A waveguide of width 2 with three bulges

x | 0 | 1 | 3 | 5 | 6 | 8 | 10 | 12 | 18 | 19 | 21
ceiling | 2 | 3 | 4 | 4 | 2 | 4 | 2 | 1 | 3 | 1 | 2
floor | 0 | 0 | 0 | 0 | 0 | 0 | 0 | 0 | 0 | 0 | 0

Two hard walls run straight between these heights, and level beyond them. Bound the eigenvalues λₙ of −∇² below the continuum.

Bounds are rounded outwards (lower ones down, upper ones up), and all levels with the potential V are rounded down. Gaps and percentages come from the printed numbers.

The continuum's edge is π²/4 = 2.467401. A cross-section of width w costs at least V = π²/w², so the lowest level of −f″ + Vf is a lower bound. Trial states f(x) times the local transverse ground state instead see W = V + (π²(a² + ab + b²)/3 + (a − b)²/4)/w², where a and b are the floor's and ceiling's slopes. So every level of −f″ + Wf is an upper bound (Born–Huang).

x | w | a, b | Ww²
0 to 1 | 2 to 3 | 0, 1 | 4π²/3 + 1/4 = 13.41
1 to 3 | 3 to 4 | 0, 1/2 | 13π²/12 + 1/16 = 10.75
3 to 5 | 4 | 0, 0 | π² = 9.870
5 to 6 | 4 to 2 | 0, −2 | 7π²/3 + 1 = 24.03
6 to 8 | 2 to 4 | 0, 1 | 4π²/3 + 1/4 = 13.41
8 to 10 | 4 to 2 | 0, −1 | 4π²/3 + 1/4 = 13.41
10 to 12 | 2 to 1 | 0, −1/2 | 13π²/12 + 1/16 = 10.75
12 to 18 | 1 to 3 | 0, 1/3 | 28π²/27 + 1/36 = 10.26
18 to 19 | 3 to 1 | 0, −2 | 7π²/3 + 1 = 24.03
19 to 21 | 1 to 2 | 0, 1/2 | 13π²/12 + 1/16 = 10.75

At the energy edge − κ², the solution that decays on the left starts with f′/f = κ. By Sturm, a level lies lower exactly if f has a node or ends with f′/f < −κ. In unit steps, integrate with each step's least V at κ = 1.4, and with its largest W at κ = 1.1. The integration carries unrounded values.

to x | w there | least V | f′/f | largest W | f′/f
1 | 3 | 1.097 | 0.871 | 3.352 | 1.426
2 | 7/2 | 0.806 | 0.637 | 1.195 | 0.555
3 | 4 | 0.617 | 0.460 | 0.878 | 0.072
4 | 4 | 0.617 | 0.392 | 0.617 | −0.688
5 | 4 | 0.617 | 0.361 | 0.617 | −13.3
6 | 2 | 0.617 | 0.346 | 6.007 | node
7 | 3 | 1.097 | 0.652 | 3.352 | –
8 | 4 | 0.617 | 0.465 | 1.490 | –
9 | 3 | 0.617 | 0.394 | 1.490 | –
10 | 2 | 1.097 | 0.668 | 3.352 | –
11 | 3/2 | 2.467 | 1.341 | 4.780 | –
12 | 1 | 4.386 | 1.955 | 10.755 | –
13 | 4/3 | 5.552 | 2.242 | 10.263 | –
14 | 5/3 | 3.553 | 1.759 | 5.773 | –
15 | 2 | 2.467 | 1.419 | 3.695 | –
16 | 7/3 | 1.813 | 1.168 | 2.566 | –
17 | 8/3 | 1.388 | 0.970 | 1.885 | –
18 | 3 | 1.097 | 0.807 | 1.443 | –
19 | 1 | 1.097 | 0.776 | 24.029 | –
20 | 3/2 | 4.386 | 1.936 | 10.755 | –
21 | 2 | 2.467 | 1.428 | 4.780 | –

The first ends above −1.4 with no node, so no level is below 0.5074. The second has a node, so λ₁ ≤ 1.258. These and finer steps give these levels, where with V only the first is a bound:

step | levels with V | with W
1 | 0.7743, 1.046, 1.431, 1.617, 2.002 | 1.164, 2.275, 2.326
1/4 | 0.8707, 1.211, 1.589, 1.850, 2.253 | 1.045, 1.776, 2.003, 2.241
1/32 | 0.8981, 1.278, 1.644, 1.928, 2.342 | 1.020, 1.672, 1.935, 2.160

Cutting off a lead 1.5 widths down with a Robin wall of coefficient κ leaves a tail that costs at least its threshold minus κ². So λₙ is at least the smaller of that and the cut region's n-th level, which finite elements bound by Lehmann–Goerisch. The same functions, with tails that decay at the rate κ, give upper bounds. Binding is the edge minus the upper bound.

n | κ | lower | upper | binding/edge | gap/binding
1 | 1.215 | 0.990848 | 0.990853 | 59.8% | 0.00034%
2 | 0.9874 | 1.49209 | 1.49212 | 39.5% | 0.0031%
3 | 0.7933 | 1.83777 | 1.83781 | 25.5% | 0.0064%
4 | 0.6115 | 2.09326 | 2.09328 | 15.2% | 0.0053%

Neumann cuts at x = 0 and 21 leave level 5 at or above 2.472, so exactly four levels lie below the edge. Of the binding energies of the first four, in steps of 1/32, V gives 106%, 122%, 131% and 144%, and W gives 98%, 82%, 85% and 82%. The stepped V also has one spurious level.